Moment hierarchy for the spin-1 Heisenberg model on a bond-depleted ruby lattice, J = (1, 1)

Spins 1 sit on an infinite ruby lattice with 1/4 of its bonds removed. Its 2D cell has six sites (A1 to A3, B1 to B3), and B1(1,−1) is B1 shifted by (1,−1) cells. Each cell's nine bonds form two symmetry classes:
class 1, J₁ = 1: A1–A2, A1–A3, A2–A3 (making triangles)
class 2, J₂ = 1: A1–B1, A1–B2, A2–B1(1,−1), A2–B3, A3–B2(1,0), A3–B3(0,1) (making hexagons)
H = Σ J Sᵢ·Sⱼ counts each bond once, with ħ = 1. Bound the ground-state energy per site, e.

Bounds and proved ranges are rounded outwards (lower ends down, upper ends up), and a tiny safety margin can shift even round values. Gaps and percentages come from the printed numbers.

Let c₁, c₂ be the means of ⟨S·S⟩ over each class. Then e = 0.5 c₁ + c₂. Squares give a first bound. Their four-spin terms cancel by S×S = iS, and an unbonded pair is given its extreme S·S.
Let S be A1's spin, and L₁ the sum over A2, A3 and L₂ the sum over B1, B2. For U = −3.4 S − 0.4 L₁ − L₂ + iS×(0.4 L₁ + L₂) and V = 3.4 + S·(0.4 L₁ + L₂),
  0 ≤ U†·U + V² = 34.68 + 7.68 S·L₁ + 17.4 S·L₂ + 0.48 L₁² + 2.4 L₁·L₂ + 3L₂².
On average S·L₁ = 2c₁, S·L₂ = 2c₂, L₁² = 4 + 2c₁, L₁·L₂ ≤ 4 and L₂² ≤ 6, so 16.32 c₁ + 34.8 c₂ ≥ −64.2.
Multiplying by 0.02874 gives e ≥ −1.84511 + R, with the remainder R = 0.03097 c₁ − 0.00016 c₂ (rounded away from zero). Since c₁ ≥ −2 and c₂ ≤ 1, R ≥ −0.0621. So e ≥ −1.9073.

Any state bounds e from above. These repeat a unit along the given cell vectors, perhaps with commuting or disjoint gates on top, so that interval arithmetic can evaluate them on the infinite lattice.
optimized unit | repeated by | e ≤
18 unentangled spins | (1,1) (1,−2) | −1.25 + 10⁻⁶
18 spins with 27 commuting gates exp(−iθSᶻSᶻ), one a bond, in local axes | (1,1) (1,−2) | −1.5136
two 9-site clusters | (1,1) (1,−2) | −1.4463
two 9-site clusters joined by three 3-site and three 2-site gates | (1,1) (1,−2) | −1.5697

The matrix ⟨P†Q⟩ over any list of operators is positive semidefinite in every state. A ground state averaged over symmetries keeps its energy, so entries can be equated under translations and 6 point operations, and many vanish or coincide by spin symmetries and time reversal. Optimizing over the remaining entries, or moments, is a semidefinite program, whose dual certificate is verified in interval arithmetic. Lists are centred on A1 and B1, with 1 included, and reach is the sum of an operator's sites' distances from the centre, in bonds. For example, with A1, A2, B1 as sites 0 to 2, the matrix's real part, summed over components, includes
P \ Q | S₀ | S₁ | S₂ | iS₀×S₁ | iS₀×S₂
S₀ | 2 | c₁ | c₂ | −c₁ | −c₂
S₁ | c₁ | 2 | ⟨S₁·S₂⟩ | c₁ | 0
S₂ | c₂ | ⟨S₁·S₂⟩ | 2 | 0 | c₂
iS₀×S₁ | −c₁ | c₁ | 0 | 4 − c₁ − ⟨(S₀·S₁)²⟩ | 2⟨S₁·S₂⟩ − Re⟨(S₀·S₁)(S₀·S₂)⟩
iS₀×S₂ | −c₂ | 0 | c₂ | 2⟨S₁·S₂⟩ − Re⟨(S₀·S₁)(S₀·S₂)⟩ | 4 − c₂ − ⟨(S₀·S₂)²⟩

rung | operators added (how many at each centre) | moments | e ≥ | relative gap to −1.5697 | uncertified c₁, c₂ | seconds
1 | Sᵢ to reach 1 (5+3) | 6 | −2.5001 | 59% | −1.00, −2.00 | <0.1
2 | Sᵢ to reach 5 (57+49) | 114 | −2.5001 | 59% | −1.00, −2.00 | <0.1
3 | Sᵢ·Sⱼ on bonds to reach 6 (23+20) | 183 | −2.5001 | 59% | −1.00, −2.00 | <0.1
4 | Sᵢ×Sⱼ on bonds to reach 6 (23+20) | 307 | −1.6875 | 7.5% | −0.64, −1.37 | 0.1
5 | rank-2 SᵢSⱼ on bonds to reach 6 (23+20) | 307 | −1.6875 | 7.5% | −0.64, −1.37 | 0.2
6 | products of spins two steps apart to reach 3 (45+21) | 663 | −1.6638 | 6.0% | −0.61, −1.36 | 0.4
7 | three-spin products to reach 3 (48+28) | 1335 | −1.6518 | 5.2% | −0.58, −1.36 | 1
8 | Sᵢ to reach 7 (109+93); Sᵢ×Sⱼ on bonds to reach 10 (72+66); products of spins two steps apart to reach 6 (162+138); three-spin products to reach 5 (72+52) | 4455 | −1.6422 | 4.6% | −0.58, −1.35 | 23
Rank 2 is the symmetric traceless part of the tensor product, and pairs two steps apart get all three products. Three-spin products live on connected triples, as Sᵢ(Sⱼ·Sₖ) and Sᵢ·(Sⱼ×Sₖ). The levels of a two-arm star require 2c₂ ≥ −3, but rungs 1, 2 and 3 have −4.00, −4.00 and −4.00. Rung 4 has −2.74.

Starting from rung 7's −1.6518, each group of operators is either dropped or extended by one shell, and the extensions' gains were used to choose rung 8:
operators | e ≥ if dropped | next reach (how many) | moments | e ≥ if extended
Sᵢ | −1.6838 | 6 (77+73) | 1627 | −1.6505
Sᵢ·Sⱼ on bonds | −1.6586 | 7 (43+30) | 1462 | −1.6517
Sᵢ×Sⱼ on bonds | −1.6927 | 7 (43+30) | 1589 | −1.6493
rank-2 SᵢSⱼ on bonds | −1.6518 | 7 (43+30) | 1716 | −1.6518
products of spins two steps apart | −1.6588 | 4 (84+66) | 1770 | −1.6490
three-spin products | −1.6638 | 4 (64+28) | 1449 | −1.6514
Dropping Sᵢ×Sⱼ on bonds costs most, 0.0409 or 50% of that rung's gap. Of the extensions that were run, that of products of spins two steps apart gains most, 0.0028 or 3.4% of that rung's gap.

Rung 8 raises the −1.9073 worked out above to −1.6422, with a separate certificate that isn't printed. So −1.6422 ≤ e ≤ −1.5697, which is 0.3197 to 0.3922 below the unentangled state's −1.25. Diagonalizing 12 sites with periods (1,0) (1,−2) gives an uncertified −1.5567, which the upper bound rules out for the infinite lattice. Minimizing and maximizing a mean under rung 7 and e ≤ −1.5697 bounds it too.
symmetry-averaged mean | rung 8, uncertified | best trial state | proved range
c₁ | −0.576 | −0.545 | −0.763 to −0.275
c₂ | −1.354 | −1.297 | −1.433 to −1.188
S·S on A1–B3 (2 steps) | 0.424 | not run | 0.022 to 0.631
S·S on A1–B2(1,0) (2 steps) | 0.434 | not run | 0.033 to 0.751
S·S on A1–B3(−1,1) (3 steps) | −0.815 | not run | −1.270 to −0.215 (valid, but the solve stopped short)
S·S on A1–A2(−1,0) (3 steps) | −0.335 | not run | −0.648 to 0.240
S·S on A1–B1(0,−1) (4 steps) | 0.324 | not run | not run

At other values of the spin S, rung 7 and a state with commuting gates, its repeating unit and angles chosen afresh for each row, give these bounds, beside the rung's uncertified means, all divided by S²:
S | e/S² ≥ | e/S² ≤ | relative gap | c₁ | c₂ | S·S on A1–B3
1/2 | −2.0709 | −1.8203 | 14% | −0.64 | −1.75 | 0.43
3/2 | −1.5097 | −1.4214 | 6.2% | −0.56 | −1.23 | 0.45
2 | −1.4411 | −1.3769 | 4.7% | −0.55 | −1.17 | 0.46
5/2 | −1.4010 | −1.3507 | 3.7% | −0.54 | −1.13 | 0.47
3 | −1.3746 | −1.3335 | 3.1% | −0.53 | −1.11 | 0.47